Delsarte–Yudin bounds for 47 axes on ℝP⁵ with the frame potential (1 − r²)^(3/2)

N = 47 undirected axes in ℝ⁶ act as classical particles. Two at an angle θ have the distance r = sin θ. The energy E sums (1 − r²)^(3/2) over all 1081 pairs, and E₀ is its minimum. Particles may coincide.

Bounds are rounded outwards (lower ones down, upper ones up). Gaps and the slack on the trial come from the printed bounds.

With t = cos²θ, a pair has f(t) = t^(3/2). The zonal polynomials of ℝP⁵ are P₁ = (6t − 1)/5, P₂ = (80t² − 48t + 3)/35, P₃ = (112t³ − 120t² + 30t − 1)/21, P₄ = (2304t⁴ − 3584t³ + 1680t² − 240t + 5)/165, P₅ = (5632t⁵ − 11520t⁴ + 8064t³ − 2240t² + 210t − 3)/143, … By the addition theorem, each structure factor S_k = 1 + (2/47) Σ_pairs P_k(t) is a sum of squares. For h = Σ c_k P_k,
E = 1104.5 c₀ − 23.5 h(1) + Σ_pairs (f − h) + 23.5 Σ_(k≥1) c_k S_k,
so E₀ ≥ 1104.5 c₀ − 23.5 h(1) if h ≤ f and c₁, c₂, … ≥ 0. Numerically f = 0.0970 + 0.647 P₁ + 0.309 P₂ − 0.0760 P₃ + 0.0373 P₄ − 0.0228 P₅ + 0.0156 P₆ + … The negative P₃ term rules out h = f.

Linear programs find h, and interval arithmetic proves h ≤ f. The dual optimum (uncertified) gives a particle w partners at each contact point t, and its first negative S_k shows the least degree worth trying next.
degree | t (w) with w ≥ 0.01 | f(t) | lower bound | next S_k ≤ −0.002 (k ≤ 14) | seconds
1 | 0.149 (46) | 0.058 | 61.8 | S₂ = −2.1 | 0.04
2 | 0.125 (44.8), 1 (1.2) | 0.044, 1 | 75.58 | – | 0.06

The best of 300 descents puts the particles on 26 sites, to within r = 0.02: 21 sites holding 2 and 5 sites holding 1. Between sites t runs from 0.037 to 0.403. Its S_k start 0.0026, 0.0043, 3.6, 0.91, 2.3, 1.9. Its verified energy gives 75.58 ≤ E₀ ≤ 77.40. Random positions average 104.87, so the correlation energy (the amount that the upper bound saves) is 27.47. Relative to the correlation energy, the gap is 57% at degree 1 and 6.6% at 2.

A short certificate is exactly
h = 0.0896 + 0.629 P₁ + 0.281 P₂,
with h ≤ f proved on 10 subintervals. It has h(1) = 0.9996 against f(1) = 1, so E₀ ≥ 75.47. Its slack on the trial is 1.93. From unrounded values, the S_k supply 3.5% of that. The table shares out the rest, assigning the trial's pairs to the nearest local minimum of f − h.
t | P₁, P₂ | f | h | pairs | share of slack
0.125 | −0.05, −0.05 | 0.0442 | 0.0441 | 1060 | 96.1%
1 | 1, 1 | 1.0000 | 0.9996 | 21 | 0.4%

The same h gives E₀ ≥ 0.0448N² − 0.4998N for every N.
N | lower | trial's sites × occupancy | upper
45 | 68.22 | 1×3 + 21×2 | 69.69
46 | 71.80 | 21×2 + 4×1 | 73.50
47 | 75.47 | 21×2 + 5×1 | 77.40
48 | 79.22 | 4×3 + 16×2 + 4×1 | 81.38
49 | 83.07 | 5×3 + 17×2 | 85.36

Must particles come close? If all pairs have r ≥ r₀, h ≤ f is only needed there, and degree 14 gives E ≥ 76.01 for r₀ = 0.3, E ≥ 77.17 for r₀ = 0.4 and E ≥ 78.37 for r₀ = 0.5. The last exceeds the upper bound, so every ground state has a pair with r < 0.5.